Is the CCSD density matrix that of any state? BNC with B–N at 2.8 Å, (6e, 6o)

The model geometry is linear, with these bond lengths in Å: B–N 1.42; C–N 1.19. From there B–N is set to 2.8 Å, the pieces moving rigidly. H is the Coulomb Hamiltonian of 6 electrons in the 6 natural orbitals of a ¹A₁ CASSCF/cc-pVDZ solution, with 6 inner orbitals (5 a₁, 1 b₂) kept full. This finite model is defined by its integrals in double precision, and its lower bounds say nothing about the continuum.

Orbitals (C2v labels; main atomic weights):
1 (b₁): π(C–N); N 2p 64%, C 2p 34%
2 (a₁): σ(B–N); N 2p 51%, N 2s 24%
3 (a₁): B 2sσ
4 (b₂), 5 (b₁): B 2pπ
6 (a₁): σ*(B–N); B 2p 67%, N 2p 11%, non-valence 15%

The determinant Φ with occupations |222000⟩ lies at −116.7289 hartree. E is H's lowest singlet eigenvalue, in millihartree (mEh) from there, and −E will be called the correlation energy. Which positivity conditions do the CCSD moments break, and does that take the CCSD energy below E?

Energy bounds are rounded outwards (lower ones down, upper ones up), and the Hartree–Fock, MP2, CCSD and CCSD(T) energies towards E. The bounds' gaps, and the percentages that follow, come from the printed numbers.

⟨H⟩ is linear in the one- and two-electron density matrices (the moments), so its minimum under conditions that every state obeys is a lower bound, here certified in interval arithmetic. The minimizing moments are called the optimum. With annihilators a, occupations n = a†a and their total N, ⟨B†B⟩ ≥ 0 for any linear combination B of monomials aa (D), a†a† (Q) or a†a (G). For aaa (T1) or a†aa (T2), the three-electron terms cancel in ⟨B†B + BB†⟩ ≥ 0. The moments are spin-invariant, and obey the sum rules ⟨X(N − 6)⟩ = ⟨XS_z⟩ = 0 for X = 1 or a†a.

Full CI (56 ¹A₁ functions) gives a state Ψ with the leading weights |222000⟩ 0.909, |220200⟩ 0.032, |220020⟩ 0.029, |202002⟩ 0.019, |112011⟩ 0.0023, |211002⟩ 0.0021. Ψ proves E ≤ −66.525 and is numerically exact, so a lower bound's gap to that is its own slack. MP2, CCSD (iterated from the CISD amplitudes) and CCSD(T) are floating-point values for the same H, on the restricted Hartree–Fock solution that Φ relaxes to. Its HOMO–LUMO gap is 0.37 hartree. In mEh from Φ, it lies at −1.451, MP2 at −37.288, CCSD at −65.866 and CCSD(T) at −66.343.

The CCSD moments are symmetrized matrix elements between its left (Λ) and right states. They obey the sum rules and give its energy, but since the two states differ, squares need not be positive. Like the optima, they are uncertified. In this selection, n with no arrow counts both spins.
rounded mean of | Ψ | CCSD | DQG+T1+T2 | DQG
n₁ | 1.996 | 1.998 | 1.996 | 1.990
n₂ | 1.951 | 1.953 | 1.951 | 1.945
n₃ | 1.867 | 1.868 | 1.867 | 1.849
n₄ | 0.066 | 0.066 | 0.067 | 0.078
n₅ | 0.065 | 0.063 | 0.066 | 0.077
n₆ | 0.054 | 0.052 | 0.054 | 0.062
a†₄↑a†₄↓a₃↓a₃↑ | −0.174 | −0.173 | −0.174 | −0.187
a†₅↑a†₅↓a₃↓a₃↑ | −0.167 | −0.167 | −0.167 | −0.178
a†₆↑a†₆↓a₂↓a₂↑ | −0.142 | −0.142 | −0.142 | −0.147

An eigenvalue is the least value of a condition's mean square over B with coefficients of norm 1. For the CCSD moments:
condition | eigenvalue | its operator B
D | −0.00016 | 0.63 a₆↓a₆↑ − 0.60 a₄↓a₄↑ − 0.45 a₅↓a₅↑ − 0.16 a₃↓a₃↑ + …
Q | −0.00013 | 0.86 a†₂↑a†₂↓ + 0.34 a†₂↑a†₃↓ − 0.34 a†₂↓a†₃↑ − 0.13 a†₃↑a†₃↓ + 0.10 a†₆↑a†₆↓ + …
G | −0.00017 | 0.66 a†₁↑a₅↑ + 0.66 a†₁↓a₅↓ + 0.26 a†₂↑a₆↑ + 0.26 a†₂↓a₆↓ + …
T1 | −0.00018 | 0.69 a₆↑a₅↓a₁↑ − 0.68 a₆↑a₅↑a₁↓ + 0.16 a₅↓a₅↑a₂↑ − 0.11 a₅↓a₅↑a₃↑ + …
T2 | −0.00048 | 0.39 n₃↓a₃↑ + 0.32 n₆↑a₂↑ − 0.29 n₄↑a₃↑ − 0.29 n₄↓a₃↑ − 0.28 n₅↓a₃↑ + …

CCSD violates D, for example on orbitals 4 [B 2pπ] and 6 [σ*(B–N)]. For B = a₆↑a₄↑, B†B = n₄↑n₆↑ has the mean 0.000807 in Ψ, but −0.000008 in CCSD.

CCSD violates Q, for example on orbitals 2 [σ(B–N)] and 6 [σ*(B–N)]. Take B₁ = a†₆↑a†₆↓ and B₂ = a†₂↑a†₂↓.
rounded mean of | Ψ | CCSD
B₁†B₁ = (1−n₆↑)(1−n₆↓) = 1 − n₆↑ − n₆↓ + n₆↑n₆↓ | 0.971260 | 0.973282
B₂†B₂ = (1−n₂↑)(1−n₂↓) = 1 − n₂↑ − n₂↓ + n₂↑n₂↓ | 0.021448 | 0.020825
B₁†B₂ = a₆↓a₆↑a†₂↑a†₂↓ = a†₂↑a†₂↓a₆↓a₆↑ | −0.142224 | −0.142441
In the last column the cross term's size exceeds the Cauchy–Schwarz limit √(0.973282×0.020825) = 0.142368. For B = 4B₁ + 27B₂, ⟨B†B⟩ = 16×0.973282 + 729×0.020825 − 216×0.142441 = −0.013319, against 0.455368 in Ψ.

CCSD violates G, for example on orbitals 2 [σ(B–N)], 3 [B 2sσ] and 6 [σ*(B–N)]. Take B₁ = a†₆↑a₂↓, B₂ = a†₂↑a₆↓ and B₃ = a†₃↑a₆↓.
rounded mean of | Ψ | CCSD
B₁†B₁ = n₂↓(1−n₆↑) = n₂↓ − n₂↓n₆↑ | 0.97086 | 0.97253
B₂†B₂ = (1−n₂↑)n₆↓ = n₆↓ − n₂↑n₆↓ | 0.02248 | 0.02190
B₃†B₃ = (1−n₃↑)n₆↓ = n₆↓ − n₃↑n₆↓ | 0.00456 | 0.00302
B₁†B₂ = a†₂↓a₆↑a†₂↑a₆↓ = −a†₂↑a†₂↓a₆↓a₆↑ | 0.14222 | 0.14244
B₁†B₃ = a†₂↓a₆↑a†₃↑a₆↓ = a†₂↓a†₃↑a₆↓a₆↑ | −0.03155 | −0.03206
B₂†B₃ = −n₆↓a†₃↑a₂↑ | −0.00606 | −0.00622
For B = B₁ − 8B₂ − 6B₃, the last column gives ⟨B†B⟩ = 0.97253 + 64×0.02190 + 36×0.00302 − 16×0.14244 + 12×0.03206 − 96×0.00622 = −0.00859, against 0.09506 in Ψ.

CCSD violates T1, for example on orbitals 1 [π(C–N)], 2 [σ(B–N)], 4, 5 [B 2pπ] and 6 [σ*(B–N)]. Take B₁ = a₆↑a₅↑a₄↑, B₂ = a₅↑a₄↑a₂↑ and B₃ = a₆↑a₄↑a₁↑ (braces are anticommutators).
rounded mean of | Ψ | CCSD
{B₁†, B₁} = n₄↑n₅↑n₆↑ + (1−n₄↑)(1−n₅↑)(1−n₆↑) = 1 − n₄↑ − n₅↑ − n₆↑ + n₄↑n₅↑ + n₄↑n₆↑ + n₅↑n₆↑ | 0.909495 | 0.909971
{B₂†, B₂} = n₂↑n₄↑n₅↑ + (1−n₂↑)(1−n₄↑)(1−n₅↑) | 0.021417 | 0.022311
{B₃†, B₃} = n₁↑n₄↑n₆↑ + (1−n₁↑)(1−n₄↑)(1−n₆↑) | 0.001679 | 0.000490
{B₁†, B₂} = [n₄↑n₅↑ − (1−n₄↑)(1−n₅↑)]a†₆↑a₂↑ = −(1 − n₄↑ − n₅↑)a†₆↑a₂↑ | −0.000896 | −0.002487
{B₁†, B₃} = −[n₄↑n₆↑ − (1−n₄↑)(1−n₆↑)]a†₅↑a₁↑ = (1 − n₄↑ − n₆↑)a†₅↑a₁↑ | −0.002653 | 0.005611
{B₂†, B₃} = [n₄↑ + (1−n₄↑)]a†₂↑a†₅↑a₆↑a₁↑ = a†₂↑a†₅↑a₆↑a₁↑ | 0.004381 | 0.003318
For B = B₁ + 14B₂ − 92B₃, the last column gives ⟨B†B + BB†⟩ = 0.909971 + 196×0.022311 + 8464×0.000490 − 28×0.002487 − 184×0.005611 − 2576×0.003318 = −0.218941, against 8.495891 in Ψ.

CCSD violates T2, for example on orbitals 1 [π(C–N)], 2 [σ(B–N)], 3 [B 2sσ], 5 [B 2pπ] and 6 [σ*(B–N)]. Take B₁ = a†₅↓a₃↑a₁↑, B₂ = a†₁↓a₆↑a₁↑ and B₃ = a†₂↓a₅↑a₁↑.
rounded mean of | Ψ | CCSD
{B₁†, B₁} = n₁↑n₃↑(1−n₅↓) + (1−n₁↑)(1−n₃↑)n₅↓ = n₅↓ + n₁↑n₃↑ − n₁↑n₅↓ − n₃↑n₅↓ | 0.929748 | 0.932085
{B₂†, B₂} = n₁↑(1−n₁↓)n₆↑ + (1−n₁↑)n₁↓(1−n₆↑) | 0.001990 | 0.000977
{B₃†, B₃} = n₁↑(1−n₂↓)n₅↑ + (1−n₁↑)n₂↓(1−n₅↑) | 0.001148 | 0.000483
{B₁†, B₂} = −[n₁↑ + (1−n₁↑)]a†₁↓a†₃↑a₆↑a₅↓ = −a†₁↓a†₃↑a₆↑a₅↓ | 0.012443 | 0.009917
{B₁†, B₃} = [n₁↑ + (1−n₁↑)]a†₂↓a†₃↑a₅↓a₅↑ = a†₂↓a†₃↑a₅↓a₅↑ | 0.018503 | 0.020653
{B₂†, B₃} = −[n₁↑ + (1−n₁↑)]a†₂↓a†₆↑a₅↑a₁↓ = −a†₂↓a†₆↑a₅↑a₁↓ | 0.000097 | 0.000041
For B = B₁ − 8B₂ − 38B₃, the last column gives ⟨B†B + BB†⟩ = 0.932085 + 64×0.000977 + 1444×0.000483 − 16×0.009917 − 76×0.020653 + 608×0.000041 = −0.011307, against 1.168480 in Ψ.

The lower bounds L are:
conditions | L | gap over −E | seconds
DQ | −304.428 | 358% | 0.02
DQG | −71.375 | 7.3% | 0.04
DQG+T1 | −68.121 | 2.4% | 0.06
DQG+T1+T2 | −66.550 | 0.038% | 0.3
Each comes with an identity ⟨H⟩ − L = a sum of squares, which holds for any moments that obey the sum rules. Split by condition, the certificates found give, in mEh:
certificate | moments | D | Q | G | T1 | T2 | rounding | ⟨H⟩ − L
DQ | Ψ | 115.675 | 122.227 | – | – | – | 0.001 | 237.903
DQ | CCSD | 114.804 | 123.759 | – | – | – | −0.001 | 238.562
DQG | Ψ | 0.772 | 2.068 | 2.008 | – | – | 0.002 | 4.850
DQG | CCSD | 0.779 | 2.609 | 2.121 | – | – | 0.000 | 5.509
DQG+T1 | Ψ | 0.030 | 0.148 | 0.643 | 0.775 | – | 0.000 | 1.596
DQG+T1 | CCSD | 0.031 | 0.583 | 0.842 | 0.799 | – | 0.000 | 2.255
DQG+T1+T2 | Ψ | 0.002 | 0.001 | 0.000 | 0.001 | 0.019 | 0.002 | 0.025
DQG+T1+T2 | CCSD | 0.011 | 0.174 | 0.000 | 0.012 | 0.487 | 0.000 | 0.684

CCSD is at least 0.659 mEh above E (about 0.99% of −E), although no state has its moments. CCSD(T) is at least 0.182 mEh above E (about 0.27% of −E). MP2 is at least 29.237 mEh above E (about 44% of −E).